Free energy of the Ising antiferromagnet on the stacked dice lattice

The infinite stacked dice lattice has sites A, B and C in each cell (x,y,z). The bonds are A–A(0,0,1), A–B, A–B(−1,0,0), A–B(0,−1,0), B–B(0,0,1), B–C, B–C(−1,0,0), B–C(0,−1,0), C–C(0,0,1) and their translates, where a bare letter means cell 0. Each site has a spin + or −, and δᵢⱼ is 1 for equal spins and 0 otherwise. The Boltzmann weight has a factor (2/3)^δᵢⱼ for each bond. Up to a shift of the energy's zero, that is H = −ΣJσᵢσⱼ with βJ = −0.203. Z sums these weights on a box of N sites with free boundaries. Bound p = lim (ln Z)/N, which is −βf per site.

Bounds are rounded outwards (lower ones down, upper ones up), and the gaps between them come from the printed numbers.

Label sublattices by z mod 2, and give the states +, − independent probabilities (1/5, 4/5) on A₀ and C₀; (4/5, 1/5) on A₁ and C₁; (8/9, 1/9) on B₀; (1/9, 8/9) on B₁. By Gibbs–Bogoliubov, p is at least any state's entropy plus its mean log weight, here 0.4499 + 0.8125 ln(2/3), so p ≥ 0.1204.

Order the sites by z, then y, then x, then letter, and write the weight as a product of one factor W per site, which depends on that site and on a few earlier ones, its shield. Summing over the last site turns its W into a number R(shield), and so on backwards, so each site multiplies Z by between min R and max R. Moving a positive factor from some sites in one W to their translates in another leaves p unchanged, and can make R more even. Each site is numbered 0, and its shield 1, 2, … is the first k of its list, but always includes those before the semicolon, with which it interacts.
A: B(−1,0,0), B(0,−1,0), A(0,0,−1); C(−1,0,0), C(0,−1,0), B(0,0,−1), B(1,−1,0), C(0,0,−1), A(0,1,−1), A(1,0,−1), C(1,−1,0), B(0,1,−1)
B: A, C(−1,0,0), C(0,−1,0), B(0,0,−1); B(1,−1,0), C(0,0,−1), A(0,1,−1), A(1,0,−1), C(1,−1,0), B(0,1,−1), B(1,0,−1), B(−1,1,−1)
C: B, C(0,0,−1); C(1,−1,0), B(0,1,−1), B(1,0,−1), A(1,1,−1), B(1,−1,0), B(2,−1,0), C(0,1,−1), C(1,0,−1), A(0,2,−1), C(−1,1,−1)
Shield states are listed up to reversing all spins.

With nothing moved, only the sites that interact with site 0 matter.
A: W = (2/3)^(δ₀₁ + δ₀₂ + δ₀₃), so R(+++) = 8/27 + 1 = 35/27, R(++−) = R(+−+) = R(+−−) = 4/9 + 2/3 = 10/9.
B: W = (2/3)^(δ₀₁ + δ₀₂ + δ₀₃ + δ₀₄), so R(++++) = 16/81 + 1 = 97/81, R(++−−) = R(+−+−) = R(+−−+) = 2×4/9 = 8/9, and otherwise R = 26/27.
C: W = (2/3)^(δ₀₁ + δ₀₂), so R(++) = 4/9 + 1 = 13/9, R(+−) = 2×2/3 = 4/3.
Hence 10/9 × 8/9 × 4/3 ≤ e^(3p) ≤ 35/27 × 97/81 × 13/9, and 0.091 ≤ p ≤ 0.270.

At k = 5, move factors from 1,2 of B to 0,4 of A; 1,3 of B to 0,5 of A; 2,3 of B to 0,3 of C; 2,4 of B to 0,5 of C and 3,4 of B to 0,4 of C.
A: W = (2/3)^(δ₀₁ + δ₀₂ + δ₀₃) · (13/12)^(δ₀₄ + δ₀₅), so R(+++++) = 169/486 + 1 = 655/486, R(++++−) = R(+++−+) = 26/81 + 13/12 = 455/324, R(+++−−) = 8/27 + 169/144 = 635/432, R(++−++) = R(+−+++) = R(+−−−−) = 169/324 + 2/3 = 385/324, R(++−−−) = R(+−+−−) = R(+−−++) = 4/9 + 169/216 = 265/216, and otherwise R = 65/54.
B: W = (2/3)^(δ₀₁ + δ₀₂ + δ₀₃ + δ₀₄) · (12/13)^(δ₁₂ + δ₁₃ + δ₂₄ + δ₃₄) · (11/12)^δ₂₃, so R(+++++) = R(++++−) = 0.1315 + 0.6655 = 0.7970, R(++−++) = R(++−+−) = R(+−+++) = R(+−++−) = 0.2525 + 0.5680 = 0.8205, R(++−−+) = R(++−−−) = R(+−+−+) = R(+−+−−) = 2×0.3787 = 0.7574, R(+−−++) = R(+−−+−) = 2×0.4074 = 0.8148, and otherwise R = 0.7521.
C: W = (2/3)^(δ₀₁ + δ₀₂) · (12/11)^δ₀₃ · (13/12)^(δ₀₄ + δ₀₅), so R(+++++) = 1.569, R(++++−) = R(+++−+) = 1.609, R(+++−−) = 1.658, R(++−++) = 1.613, R(++−+−) = R(++−−+) = 1.663, R(++−−−) = 0.4444 + 1.2803 ≈ 1.725, R(+−+++) = R(+−−−−) = 1.520, R(+−+−−) = R(+−−++) = 0.7273 + 0.7824 ≈ 1.510, and otherwise R = 1.510.
Hence, rounding outwards, 385/324 × 0.7521 × 1.509 ≤ e^(3p) ≤ 635/432 × 0.8206 × 1.725, and 0.099 ≤ p ≤ 0.245.

Next, arbitrary moved factors are optimized for each side separately, the lower one by a local search. The upper bound is then the Markov entropy decomposition, which replaces the entropy per site by that of a site given its shield. Gaps are relative to Δ = p − 0.0849, the gain over uniformly random states, which is 0.0721 at the midpoint of the best bounds.
k | shield states | p ≥ | p ≤ | gap/Δ | time
2 | 14 | 0.091 | 0.270 | 248% | 0.09 s
3 | 16 | 0.091 | 0.249 | 219% | 0.1 s
4 | 24 | 0.091 | 0.231 | 194% | 0.1 s
5 | 48 | 0.104 | 0.211 | 148% | 0.2 s
6 | 96 | 0.122 | 0.197 | 104% | 0.2 s
8 | 384 | 0.130 | 0.186 | 78% | 0.4 s
10 | 1,536 | 0.133 | 0.179 | 64% | 1 s
12 | 6,144 | 0.140 | 0.174 | 47% | 7 s

The table's lower bounds first beat the product state's at k = 6. The Bethe approximation, 0.1474, is not excluded by the bounds. At k = 8, the upper bound is 0.270 with nothing moved, no better with one-site factors and 0.186 with pairs, as with all factors.

The local distribution that attains the k = 12 upper bound has, uncertified, ⟨δᵢⱼ⟩ = 0.308, against 0.271 in the product state. With the weight (2/3)^(δᵢⱼ) changed to w^(δᵢⱼ), w = 1/2 gives p ≤ 0.030 and w = 8/9 gives p ≤ 0.522. As p is convex in ln w, with slope 3⟨δᵢⱼ⟩, chords to p ≥ 0.140 prove 0.12 ≤ ⟨δᵢⱼ⟩ ≤ 0.45, averaged over bonds.